Weighted clusters for the spin-1/2 XXZ model on the honeycomb lattice with centred hexagons, J = (−1, −0.5), Δ = −1.5

Spins 1/2 sit on the infinite honeycomb lattice with centred hexagons. Its 2D cell has three sites (A1, A2, B), and A2(0,1) is A2 shifted by (0,1) cells. Each cell's nine bonds form two symmetry classes:
class 1, J₁ = −1: A1–A2, A1–A2(0,1), A1–A2(−1,1) (making a connected net)
class 2, J₂ = −0.5: A1–B, A1–B(−1,0), A1–B(−1,1), A2–B, A2–B(−1,0), A2–B(0,−1) (spokes, making a connected net)
H = Σ J (SˣᵢSˣⱼ + SʸᵢSʸⱼ + Δ SᶻᵢSᶻⱼ) counts each bond once, with Δ = −1.5 and ħ = 1. Bound the ground-state energy per site, e.

Bounds are rounded outwards (lower ones down, upper ones up). Unless stated otherwise, gaps and percentages come from the printed numbers.

Let t₁, t₂ be the means of ⟨SˣSˣ + SʸSʸ⟩ over each class and z₁, z₂ those of ⟨SᶻSᶻ⟩ over each class. Then e = −t₁ − t₂ + 1.5 z₁ + 1.5 z₂. One bond splits by its total Sᶻ, with levels −0.875, 0.125, 0.375 in class 1; −0.4375, 0.0625, 0.1875 in class 2. Term by term, e ≥ −0.875 − 2 × 0.4375 = −1.7500.

Any state bounds e from above. These repeat a unit along the given cell vectors, perhaps with commuting or disjoint gates on top, so that interval arithmetic can evaluate them on the infinite lattice.
optimized unit | repeated by | e ≤
three unentangled spins | (1,0) (0,1) | −0.5 + 10⁻⁶
three spins with 9 commuting gates exp(−iθSᶻSᶻ), one a bond, in local axes | (1,0) (0,1) | −0.6403
one 15-site cluster | (2,−3) (1,1) | −0.6099
one 15-site cluster joined by three 4-site and one 3-site gate | (2,−3) (1,1) | −0.6465

For Anderson's cluster bound, spread one cell's total couplings, −3 for t₁, −3 for t₂, 4.5 for z₁ and 4.5 for z₂, over the matching terms in a cluster, to make an operator W. Averaged over its symmetry copies, ⟨W⟩ = 3e in the ground state, so e ≥ λ/3 for its lowest eigenvalue λ. The weights can be tuned, and other terms added with weights that cancel over equivalent places, since neither changes that average. These are six of 50 clusters tried with tuned weights, each the best trade-off of bound and simplicity in its size range, except III, picked as a weaker contrast:
I, A1 with four of its six neighbours: A1, A2, B(−1,1), A2(0,1), A2(−1,1)
II, A1 with its six neighbours: A1, A2, A2(0,1), A2(−1,1), B, B(−1,0), B(−1,1)
III, B with its six neighbours: B, A1, A2, A1(1,0), A2(1,0), A2(0,1), A1(1,−1)
IV, A1 with its six neighbours and two further sites: A1, A2, B(−1,1), B, B(−1,0), A2(0,1), A2(−1,1), A1(0,1), A1(−1,1)
V, A1 with its six neighbours and five further sites: A1, A2, B(−1,1), B, B(−1,0), A2(0,1), A2(−1,1), B(0,−1), A1(0,−1), A1(1,−1), A1(1,0), A1(−1,0)
VI, B with its six neighbours and seven further sites: B, A1, A2(1,0), A1(1,0), A1(1,−1), A2, A2(0,1), A2(−1,1), B(−1,0), B(−1,1), B(0,1), B(0,−1), A1(0,1), A1(0,−1)

The table has certified lower bounds on e, with the number of free weights in brackets. The gap is from a row's best bound to the best trial state's energy, relative to that energy's magnitude, 0.6465.
cluster | sites | bonds by class | equal weights | tuned weights | added pair terms | added four-site terms | gap | seconds
I | 5 | 3+3 | −0.8825 | −0.8131 (4) | −0.8051 (6) | −0.8051 (9) | 25% | 0.1
II | 7 | 3+9 | −0.8004 | −0.7116 (2) | none free | −0.7116 (3) | 10% | 0.3
III | 7 | 6+6 | −0.7818 | none free | none free | none free | 21% | 0.1
IV | 9 | 5+11 | −0.7922 | −0.7072 (14) | −0.7035 (26) | not run | 8.8% | 0.9
V | 12 | 7+16 | −0.7754 | −0.6948 (22) | −0.6870 (54) | not run | 6.3% | 12
VI | 14 | 9+20 | −0.7463 | −0.6876 (28) | −0.6757 (76) | not run | 4.5% | 62
On VI, tuned weights close 59% of the gap from −0.7463 and added pair terms 12%.

Number the sites of IV from 1 to 9. Each row's terms share its weight evenly.
for | terms | equal weight | mean in a ground state of that W | tuned weight
t₁ | 1–2 | −0.6 | 0.286 | −1.02
t₁ | 1–6, 1–7 | −1.2 | 0.234 | −2.17
t₁ | 6–8, 7–9 | −1.2 | 0.373 | 0.19
t₂ | 1–3 | −3/11 | 0.243 | −1.48
t₂ | 1–4, 1–5 | −6/11 | 0.216 | −1.93
t₂ | 2–4, 2–5 | −6/11 | 0.298 | 0.43
t₂ | 3–6, 3–7 | −6/11 | 0.203 | 0.39
t₂ | 3–8, 3–9 | −6/11 | 0.273 | −0.44
t₂ | 4–6, 5–7 | −6/11 | 0.219 | 0.03
z₁ | 1–2 | 0.9 | −0.098 | 1.41
z₁ | 1–6, 1–7 | 1.8 | −0.086 | 2.56
z₁ | 6–8, 7–9 | 1.8 | −0.161 | 0.53
z₂ | 1–3 | 9/22 | −0.064 | 0.57
z₂ | 1–4, 1–5 | 9/11 | 0.005 | 1.9
z₂ | 2–4, 2–5 | 9/11 | −0.104 | 0.8
z₂ | 3–6, 3–7 | 9/11 | 0.014 | 0.86
z₂ | 3–8, 3–9 | 9/11 | −0.082 | 0.11
z₂ | 4–6, 5–7 | 9/11 | −0.068 | 0.26
Equal weights let z₂ be −0.104 on 2–4 but 0.014 on the equivalent 3–6. Tuning gives these two terms the weights 0.40 and 0.43, and both means become −0.036 in a mixture of the tuned W's lowest states. For total Sᶻ = 1/2, 3/2, 5/2, 7/2, 9/2, W's lowest levels are −2.1219, −2.0527, −1.9180, −1.5773, 2.2500. With these rounded weights, interval Cholesky factorization proves W ≥ −2.1219, so e ≥ −0.7073. The table's −0.7072 comes from a separate certificate, with the weights tuned to seven decimals.

That optimum still tells apart operators that the lattice makes equivalent. Added terms equalize the sets (a), (b) and (c) in turn, each the best of up to four tried, using eight of the twelve further free weights.
set | added terms | mean just before its turn | weight
(a) | Sᶻ₁Sᶻ₈, Sᶻ₁Sᶻ₉ | 0.039 | −1.02
(a) | Sᶻ₂Sᶻ₆, Sᶻ₂Sᶻ₇ | 0.051 | 0.553
(a) | Sᶻ₆Sᶻ₇ | 0.047 | 0.303
(a) | Sᶻ₈Sᶻ₉ | 0.041 | 0.164
(b) | SˣSˣ + SʸSʸ on 1–8, 1–9 | 0.195 | −0.804
(b) | SˣSˣ + SʸSʸ on 2–6, 2–7 | 0.211 | 0.325
(b) | SˣSˣ + SʸSʸ on 6–7 | 0.209 | 0.162
(b) | SˣSˣ + SʸSʸ on 8–9 | 0.210 | 0.317
(c) | SˣSˣ + SʸSʸ on 2–3 | 0.249 | 0.113
(c) | SˣSˣ + SʸSʸ on 4–7, 5–6 | 0.241 | −0.118
(c) | SˣSˣ + SʸSʸ on 4–8, 5–9 | 0.245 | 0.005
The 18 earlier weights are now −1.024, −2.068, 0.092, −1.669, −2.158, 0.402, 0.682, −0.596, 0.339, 1.423, 2.891, 0.186, 0.353, 1.816, 0.761, 0.988, −0.154, 0.736. With this rounding, W ≥ −2.1116, so e ≥ −0.7039, a gain of 0.0034. With unrounded weights, the three steps bring 25%, 70% and 5% of the gain. The table's −0.7035 comes from a separate certificate, with all 26 free weights tuned to seven decimals.

The best lower bound is the table's entry for VI with added pair terms, whose certificate isn't printed. So −0.6757 ≤ e ≤ −0.6465, which is 0.1465 to 0.1757 below the unentangled state's −0.5. Diagonalizing 12 sites with periods (2,−2) (1,1) gives an uncertified −0.6915, which the lower bound rules out for the infinite lattice.
uncertified mean | optimum of cluster VI | best trial state | difference × coefficient in e
t₁ | 0.2683 | 0.2631 | 0.0052
t₂ | 0.2563 | 0.2419 | 0.0144
z₁ | −0.0664 | −0.0684 | −0.0030
z₂ | −0.0343 | −0.0260 | 0.0125
The last column adds up to 0.0291, which differs from cluster VI's gap of 0.0292 owing to rounding.

Retuning cluster V, without added terms, at other values of Δ gives these bounds, beside its uncertified means:
Δ | e ≥ | t₁ | t₂ | z₁ | z₂
−3 | −0.9118 | 0.19 | 0.19 | −0.15 | −0.02
−2.5 | −0.8280 | 0.22 | 0.22 | −0.13 | −0.03
−2 | −0.7559 | 0.25 | 0.24 | −0.10 | −0.03
−1 | −0.6429 | 0.28 | 0.27 | −0.06 | −0.04
−0.5 | −0.5982 | 0.28 | 0.27 | −0.05 | −0.04
0.5 | −0.5264 | 0.28 | 0.28 | −0.03 | −0.03
Used as a trial state at another Δ, the original ground state has energy e + (−z₁ − z₂)(Δ + 1.5), which can't be below that row's bound. Since e ≤ −0.6465, Δ = 0.5 gives z₁ + z₂ ≤ (−0.5264 + 0.6465)/(−2) ≤ −0.060 and Δ = −3 gives z₁ + z₂ ≥ (−0.9118 + 0.6465)/1.5 ≥ −0.177.